A Delsarte–Yudin test of 7 mutually unbiased bases in dimension 8 as a ground state of 1/(r² + 1)² on ℂP⁷

N = 56 pure states of a system with 8 levels act as classical particles. Unit vectors x and y have the distance r = √(1 − |⟨x,y⟩|²). The energy E sums 1/(r² + 1)² over all 1540 pairs, and E₀ is its minimum. The candidate is 7 of the 9 mutually unbiased bases that are known to exist here.

Bounds are rounded outwards (lower ones down, upper ones up). Unlike other decimals, differences from a bound (also as percentages) use its printed value.

A vector is orthogonal to the 7 others of its basis, and has squared overlap 1/8 with the 48 in other bases.

With t = |⟨x,y⟩|², a pair has f(t) = 1/(2 − t)². The zonal polynomials of ℂP⁷ are P₁ = (8t − 1)/7, P₂ = (45t² − 18t + 1)/28, P₃ = (220t³ − 165t² + 30t − 1)/84, … Decimals are calculated from unrounded values, and then rounded.
t | partners n | f | P₁ | P₂ | P₃
0 | 7 | 1/4 | −1/7 | 1/28 | −1/84
1/8 | 48 | 64/225 | 0 | −5/256 | 11/1536
So E/N = ½ Σ n f = 4621/600. The candidate's structure factors S_k = 1 + Σ n P_k are S₁ = 0, S₂ = 5/16, S₃ = 121/96, so it's a 1-design. Any configuration's S_k are sums of squares, and for h = Σ c_k P_k,
2E/N = 56c₀ − h(1) + Σ n (f − h) + Σ_(k≥1) c_k S_k.
A bound needs h ≤ f and c₁, c₂, … ≥ 0.

Interpolating f at its own 0, 1/8, 1/8 gives Newton coefficients 1/4, 62/225, 752/3375, and h = 34889/121500 + (9947/33750) P₁ + (21056/151875) P₂. It proves E₀/N ≥ 7.6800, and misses the candidate by (c₂S₂)/2 ≈ 0.0217.

With S₁ = 0 the 55 partners have the mean t = 6/55, so Jensen's inequality suggests a tangent there. At t = 6/55, f = 3025/10816 and f′ = 166375/562432, so the tangent is h = 0.284384 + 0.258837 P₁. The slack f − h = (3025/562432)(t − 6/55)²(162 − 55t)/(2 − t)² is nonnegative on [0, 1). Hence E₀/N ≥ (56c₀ − h(1))/2 ≈ (56 × 0.284384 − 305525/562432)/2, and
7.6911 ≤ E₀/N ≤ 7.7017.

These bounds differ by 0.0106, which is 5.0% of the 0.213 saved over random positions. Of the slack, 86.3% comes from t = 0 and 13.7% from t = 1/8. The candidate is not a ground state: numerical descent reaches a verified E/N ≤ 7.6951, which is below the candidate's E/N by 0.00657, or 62% of the gap. So 7.6911 ≤ E₀/N ≤ 7.6951.